Bose–Hubbard model on the breathing pyrochlore lattice at filling 1

Each site of the infinite breathing pyrochlore lattice (up and down tetrahedra share corners) holds any number of bosons, n = b†b. A site has 3 up bonds and 3 down bonds.
H = −Σ_up K_ij − 3 Σ_down K_ij + Σ u_i, with K_ij = b_i†b_j + h.c. and u = 50n(n − 1).
Bound e, the lowest energy per site at mean density ⟨n⟩ = 1.

Bounds and percentage ranges are rounded outwards (lower ends down, upper ends up). Gaps and other percentages come from the printed numbers.

Anderson's bound writes H as a sum of overlapping cluster Hamiltonians h, each at least its lowest level. A chemical potential handles the density: replacing u by v = u − 7n shifts e by −7. Each h conserves N = Σ n, so small N can be diagonalized (levels at or near the minimum are rounded down, to certified floors). For the tail of large N, h is bounded by a sum of one-site floors, since ±K_ij ≤ n_i + n_j.
An up bond has h = −K₁₂ + (1/12)(v₁ + v₂). On |1, 1⟩, |2, 0⟩ (symmetrized) it is [−7/6, −2; −2, 43/6]. For N = 0…2 the lowest levels are 0, −1.583, −1.6219. For whole n the floor is (25/6)n² − 5.75n ≥ 8n − 65/6 on each end, so h ≥ 8N − 65/3, which is at least 2.3333 from N = 3 on.
A down bond has 3 times the h of an up bond.
So e ≥ 7 + 3/2 × (−1.6219) + 3/2 × (−4.8657) ≥ −2.732.

For the star of bonds around a site, let h be 0.82u − 38.25n at the centre, plus the mean of 0.02u − 0.55n − 1.5K over its 3 up neighbours, plus the mean of 0.16u − 6.46n − 4.5K over its 3 down neighbours. For N = 0…10 the lowest levels are 0, −38.456, −41.074, −43.405, −45.411, −45.678, −45.896, −46.0549, −45.714, −45.277, −44.732, and none is below −43.792 from there to N = 19. For whole n the floor is 41n² − 85.25n ≥ 2n − 46.25 on the centre, (1/3)n² − (61/60)n ≥ 2n − 6.75 on each of 3 tips and (8/3)n² − 6.32n ≥ 2n − 448/75 on each of 3 tips, so h ≥ 2N − 84.42, which is at least −44.42 from N = 20 on. The stars add up to H with u replaced by u − 45.26n, so e ≥ 45.26 − 46.0549 ≥ −0.795.

Trial states bound e from above. The best Gutzwiller product of one-site states that was found has n = 1. On-site energy 0 and hopping 0 give e ≤ 0.000. Products of clusters of 2 sites, holding 1/3 of the down bonds, give −0.179. Those of 3 sites, holding 1/6 of the up bonds and 1/2 of the down bonds, give −0.303. Those of 4 sites, holding all the down bonds, give −0.646.

In the table, a cluster's bonds first have equal weights within a class, each with its share of its ends. Then each u, n and bond gets its own weight. The chemical potential is optimized for every entry. Sectors up to the listed N are certified one by one, on symmetric states, which hold the lowest level by Perron–Frobenius. A star's rim is the bonds among its tips. A 4-clique is four mutually bonded sites. Gaps from the reweighted bounds to −0.646 are relative to T = 1.41, the size of the hopping energy in the cluster product.
clusters | sites | N ≤ | states in the largest sector | e ≥ (equal) | e ≥ (reweighted) | gap | seconds
bonds | 2, 2 | 24 | 13 | −2.731 | −2.731 | 148% | 0.2
triangles | 3, 3 | 6 | 7 | −1.669 | −1.669 | 73% | 0.06
4-cliques | 4, 4 | 8 | 15 | −1.218 | −1.218 | 41% | 0.08
stars | 7 | 19 | 10023 | −1.023 | −0.795 | 11% | 8
stars with their rims | 7 | 19 | 10023 | −1.037 | −0.787 | 10% | 9

Once averaged over the lattice's symmetries, a state has the same ⟨n⟩, ⟨u⟩ and ⟨K⟩ throughout each class, and reweighting exploits that. The optimum of the equally weighted stars with their rims has these uncertified averages:
part | averages | its best share of the class's u or K
α: 1 site of degree 6 | ⟨n⟩ = 1.00, ⟨u⟩ = 1.22 | 0.74
β: 3 sites of degree 3 | ⟨n⟩ = 1.00, ⟨u⟩ = 0.96 | 0.02
γ: 3 sites of degree 3 | ⟨n⟩ = 1.00, ⟨u⟩ = 1.34 | 0.24
3 up bonds α–β | ⟨K⟩ = 0.18 | 1.00
3 down bonds α–γ | ⟨K⟩ = 0.39 | 0.91
3 up bonds β–β | ⟨K⟩ = 0.40 | <0.01
3 down bonds γ–γ | ⟨K⟩ = 0.44 | 0.09
After reweighting, ⟨u⟩ = 1.03 on sites, ⟨K⟩ = 0.19 to 0.39 on up bonds and ⟨K⟩ = 0.34 on down bonds. Leaving the weights of n, of u or of the bonds unoptimized gives −0.929, −0.994 or −1.032. With all weights free, also making equivalent sites agree on every P(n) up to n = 4 adds nothing visible. At the reweighted optimum (−0.787) the 7-site cluster has N = 7, and P(n) ≈ 0.010, 0.980, 0.010, <0.001, … on a site of degree 6, against 0.008, 0.985, 0.007, <0.001, … in the cluster product. Thus −0.787 ≤ e ≤ −0.646, and the Gutzwiller bound is too high by 45% to 56% of T.

With the hopping scaled by s, using reweighted 4-cliques:
s | e ≥ | Gutzwiller e ≤ | its largest |⟨b⟩|
1/4 | −0.064 | 0.000 | 0
1/2 | −0.271 | 0.000 | 0
3/4 | −0.647 | 0.000 | 0
5/4 | −2.004 | 0.000 | 0
3/2 | −3.019 | −0.032 | 0.28
2 | −5.731 | −1.637 | 0.64
As e is concave in s, the true hopping energy at s = 1 is at least (−3.019 + 0.646)/0.5 = −4.746 and at most (−0.646 + 0.064)/0.75 = −0.776.